Glauber dynamics of the Ising model with mixed couplings on the stack of kagome layers

Every site of the stack of kagome layers (each site has 4 in-plane bonds and 2 interlayer bonds) has a spin + or −. A configuration's weight has a factor 9/10 per in-plane bond with equal spins and 4 per interlayer bond with equal spins. At rate 1 each site is redrawn given the rest. Bound the generator's least nonzero decay rate Δ, for all large periodic systems whose sides are multiples of 6 cells.

All bounds and ranges are rounded outwards (lower limits down, upper ones up). The percentage width comes from the printed bounds.

Dobrushin's bound. A one-site difference between two coupled copies heals at rate 1. It spreads to a neighbour no faster than its influence, the total variation by which it changes that neighbour's law. So Δ ≥ 1 − Σ influence. Throughout, outside neighbours are treated as independent, even if shared or adjacent, which only adds cases. A site's law, as one neighbour (the partner) changes, with one row for each value of its odds:
other neighbours | odds +:− without the partner | P(+) if the partner is +, − | influence (decimals rounded up)
in-plane bond (largest only):
in-plane +++, interlayer ++ | 1458:125 | 6561/7186, 324/349 | 0.0154
in-plane +++, interlayer +− | 729:1000 | 6561/16561, 81/181 | 0.0514
in-plane ++−, interlayer ++ | 72:5 | 324/349, 16/17 | 76/5933
in-plane ++−, interlayer +− | 9:10 | 81/181, 1/2 | 19/362
in-plane +−−, interlayer +− | 10:9 | 1/2, 100/181 | 19/362
in-plane +−−, interlayer −− | 5:72 | 1/17, 25/349 | 76/5933
in-plane −−−, interlayer +− | 1000:729 | 100/181, 10000/16561 | 0.0514
in-plane −−−, interlayer −− | 125:1458 | 25/349, 625/7186 | 0.0154
interlayer bond (largest only):
in-plane ++++, interlayer + | 6561:2500 | 6561/7186, 6561/16561 | 0.5169
in-plane +++−, interlayer + | 81:25 | 324/349, 81/181 | 0.4809
in-plane +++−, interlayer − | 81:400 | 81/181, 81/1681 | 0.3994
in-plane ++−−, interlayer + | 4:1 | 16/17, 1/2 | 15/34
in-plane ++−−, interlayer − | 1:4 | 1/2, 1/17 | 15/34
in-plane +−−−, interlayer + | 400:81 | 1600/1681, 100/181 | 0.3994
in-plane +−−−, interlayer − | 25:81 | 100/181, 25/349 | 0.4809
in-plane −−−−, interlayer − | 2500:6561 | 10000/16561, 625/7186 | 0.5169
With the largest influences rounded up, 1 − (4·19/362 + 2·0.5169) is about −0.24, so it fails.

Pairs. Minus the generator is a sum H of projectors hₓ = 1 − (conditional average over site x), which commute unless adjacent, so H² ≥ H + Σ{h,h′} over bonds. Also {h,h′} ≥ −c(h + h′), with c the two sites' maximal correlation given the rest. The largest distinct values:
bond | their odds without each other | joint weights | c²
in-plane | 9:10, 9:10 | [[81,100], [100,100]] | 1900²/(181·200·181·200) = 361/131044
interlayer | 6561:2500, 6561:2500 | [[43046721,4100625], [4100625,6250000]] | 0.2671
So the largest c on each bond equals the largest influence, and this gains nothing on Dobrushin.

Clusters. A semidefinite program shares the products in H² among the bonds and the connected sets of k sites, so that each set's Σb{h,h′} + Σah is ≥ 0 for every boundary. Then Δ ≥ 1 − Σa, summed over the sets that contain a site.
k | shapes | boundary cases | Δ ≥ (each a constant) | Δ ≥ (each a depends on the neighbours) | unknowns in the latter | seconds
2 | 2 | 133 | fails (≈ −0.24) | fails (≈ −0.076) | 44 | 0.05
3 | 4 | 2235 | fails (≈ −0.077) | 0.0232 | 241 | 3
Without the positive products of non-neighbours, k = 3 gives 0.0176.

Upper bound. Δ ≤ ⟨H²⟩/⟨H⟩ for any test function. Take Σεₓuₓ, with u = 1, −1 on +, − and ε having phases in multiples of π/3 whose differences have mean cosine −1/2 on in-plane bonds and 1 on interlayer bonds (averaging over the pattern's symmetric images gives every such bond that mean). With dₓ = hₓuₓ, the ratio is 1 + 2Σ_bonds Re(ε*ε′)⟨dd′⟩/Σ_sites |ε|²⟨d²⟩. Each average lies between its extremes over all boundary conditions of a surrounding patch:
patch | ⟨d²⟩ | ⟨dd′⟩ in-plane | ⟨dd′⟩ interlayer | Δ ≤
12 sites (0.02 s) | 0.264 to 0.66 | 0.0043 to 0.0234 | −0.264 to −0.112 | 0.648
14 sites (0.04 s) | 0.269 to 0.648 | 0.0045 to 0.0226 | −0.259 to −0.115 | 0.632
20 sites (0.9 s) | 0.273 to 0.638 | 0.0047 to 0.0214 | −0.243 to −0.125 | 0.594
Per cell, the last is 1 + (−6·0.0047 − 6·0.125)/(3·0.638). So 0.0232 ≤ Δ ≤ 0.594, a width of 96% of the upper bound.